²²Ne in the p1/2–s1/2–d5/2 shell model with a contact force

²²Ne is modelled as four protons and six neutrons outside an inert ¹²C core, in the finite basis of the orbits 0p1/2, 1s1/2 and 0d5/2 at ε = 0, 3.1 and 3.9 MeV. They interact only through the contact force −C b³ δ(r₁ − r₂), for oscillator orbitals of length b, with C = 100 MeV for pairs of isospin 0 and 60 MeV for isospin 1. Bound the ground-state energy E, the lowest of 5,406 levels.

Bounds are rounded outwards (lower ones down, upper ones up). Gaps come from the printed numbers, and each set of other percentages is rounded to sum to 100%, counting any unlisted rest.

Diagonal elements of the interaction V, in MeV:
p1/2–p1/2, J = 0, 1: −1.59, −2.65
p1/2–s1/2, J = 0, 1: −2.91, −1.94 (T = 0) and 0, −0.58 (T = 1)
p1/2–d5/2, J = 2, 3: −3.70, −2.12 (T = 0) and 0, −0.95 (T = 1)
s1/2–s1/2, J = 0, 1: −2.44, −4.07
s1/2–d5/2, J = 2, 3: −0.79, −1.98 (T = 0) and −0.71, 0 (T = 1)
d5/2–d5/2, J = 0…5: −3.00, −2.71, −0.69, −1.52, −0.29, −2.38
Between J = 0 pairs in p1/2, s1/2, d5/2, V ≈ [−1.59, −0.87, −1.92; −0.87, −2.44, −1.03; −1.92, −1.03, −3.00].

Average over all determinants of protons (p1/2)² (s1/2)², neutrons (p1/2)² (s1/2)² (d5/2)². Pair counts times means of the unrounded V, isospin 0 then 1, are 3·(−2.6456) + 3·(−1.5873) for p1/2–p1/2, 4·(−2.1826) + 12·(−0.4365) for p1/2–s1/2, 2·(−2.7778) + 6·(−0.5556) for p1/2–d5/2, 3·(−4.0676) + 3·(−2.4405) for s1/2–s1/2, 2·(−1.4881) + 6·(−0.2976) for s1/2–d5/2 and 1·(−0.6000) for d5/2–d5/2. With Σε = 20.2, this centroid gives E ≤ −40.24.

H is the sum over 45 pairs of V + (ε₁ + ε₂)/9, whose lowest eigenvalues, with their (J, T), are at least −4.789 (1⁺, 0), −4.475 (0⁺, 1), −3.271 (2⁻, 0), −2.609 (1⁺, 0) and −2.566 (0⁻, 0). So E ≥ 45·(−4.789) ≥ −215.51. By Yang's bound one pair state holds at most 10·12/(2·20) = 3 pairs, so filling the multiplets gives E ≥ 9·(−4.789) + 9·(−4.475) + 15·(−3.271) + 9·(−2.609) + 3·(−2.566) ≥ −163.62.

Minimizing ⟨H⟩ over two-body density matrices that obey necessary conditions gives a lower bound. Coupled to good angular momentum, the matrix has 30 entries, with ⟨T²⟩ ≥ 2. D, Q and G require ⟨O†O⟩ ≥ 0 for O = aa, a†a† and a†a, and T1 and T2 require ⟨O†O + OO†⟩ ≥ 0 for a†a†a† and a†a†a, in blocks labelled by the rank, parity and isospin of O. Where a row's optimum clearly violates a block not yet imposed, one is named. The last row gives up isospin averaging, to fix exactly Z = 4 valence protons.
conditions | blocks, largest size | E ≥ | gap | violated eigenvalue | time
D | 16, 3 | −205.75 | 3126% | G(1⁻, 0): −4.1 | 20 ms
DQ | 32, 3 | −198.07 | 2977% | G(1⁺, 0): −3.9 | 30 ms
DG | 36, 3 | −52.31 | 135% | Q(1⁺, 0): −0.14 | 30 ms
DQG | 52, 3 | −51.34 | 116% | T2(5/2⁺, 1/2): −0.24 | 40 ms
+T1 | 75, 8 | −49.72 | 85% | T2(3/2⁺, 1/2): −0.10 | 70 ms
+T2 | 102, 24 | −46.82 | 28% | – | 0.2 s
+sharp Z | 110, 48 | −45.67 | 5.8% | – | 0.9 s
From above, Hartree–Fock (0.1 s) gives −41.35 and diagonalization in the better parity sector (2,718 states, 0.1 s) gives −45.37. So −45.67 ≤ E ≤ −45.37 MeV, with the lower bound from the +sharp Z row, whose own certificate isn't printed. Gaps to that upper bound are shares of 5.13 MeV, the trial state's gain below the centroid.

In the trial state, the DQG certificate's squares make up its gap of 5.97 MeV (G 55%, D 29%, Q 16%). Of its 20 G blocks, these matter most. Listed, from unrounded values, are the lowest eigenvalue at the DQ optimum, the MeV lost if the block is dropped, its squares' value in the trial state, and the main transitions in its leading square.
block | eigenvalue | loss | value | transitions
(1⁺, 0) | −3.87 | 5.3 | 0.13 | 99% d5/2→d5/2
(3⁺, 0) | −3.23 | 3.2 | 0.21 | 79% d5/2→d5/2, 20% d5/2→s1/2
(1⁺, 1) | −1.00 | 3.2 | 1.00 | 54% s1/2→s1/2, 25% d5/2→d5/2, 21% p1/2→p1/2
(2⁺, 0) | −3.31 | 0.97 | 0.50 | 73% d5/2→s1/2, 21% s1/2→d5/2, 6% d5/2→d5/2
(3⁻, 0) | −3.38 | 0.91 | 0.58 | 78% d5/2→p1/2, 22% p1/2→d5/2
(0⁻, 1) | −2.12 | 0.39 | 0.17 | 71% s1/2→p1/2, 29% p1/2→s1/2
(1⁻, 0) | −2.71 | 0.14 | 0.04 | 70% s1/2→p1/2, 30% p1/2→s1/2
(2⁻, 0) | −1.97 | 0.075 | 0.15 | 93% d5/2→p1/2, 7% p1/2→d5/2

The orbits' occupations (uncertified), and the number of pairs in the fullest J = 0 isotriplet, with I the total spin:
optimum | p1/2 | s1/2 | d5/2 | pairs | ⟨I²⟩
DQ | 2.00 | 2.00 | 6.00 | 31.00 | −416.0
DQG | 3.33 | 2.66 | 4.00 | 3.26 | 0.02
+T1 | 3.55 | 2.60 | 3.85 | 3.39 | 0.0
+T2 | 3.65 | 3.38 | 2.97 | 3.03 | 0.7
Hartree–Fock | 4.00 | 3.94 | 2.06 | 3.00 | 5.4
diagonalization | 3.75 | 3.63 | 2.61 | 3.02 | 0

The lowest level of each of these spins, with the same H, has these two lower bounds and upper bound:
I | DQG | +T2, proton number fixed exactly | E ≤
0 | −51.33 | −45.67 | −45.37
2 | −50.85 | −45.00 | −42.71
4 | −49.64 | −43.20 | −42.01
6 | −47.60 | −39.79 | −36.50
8 | −44.36 | −34.19 | −32.72
10 | −39.44 | −23.10 | −22.80
Above the I = 0 level, I = 2 lies at 0.37 to 2.96, I = 4 lies at 2.17 to 3.66 and I = 6 lies at 5.58 to 9.17 MeV, and I = 8 and 10 lie above it too.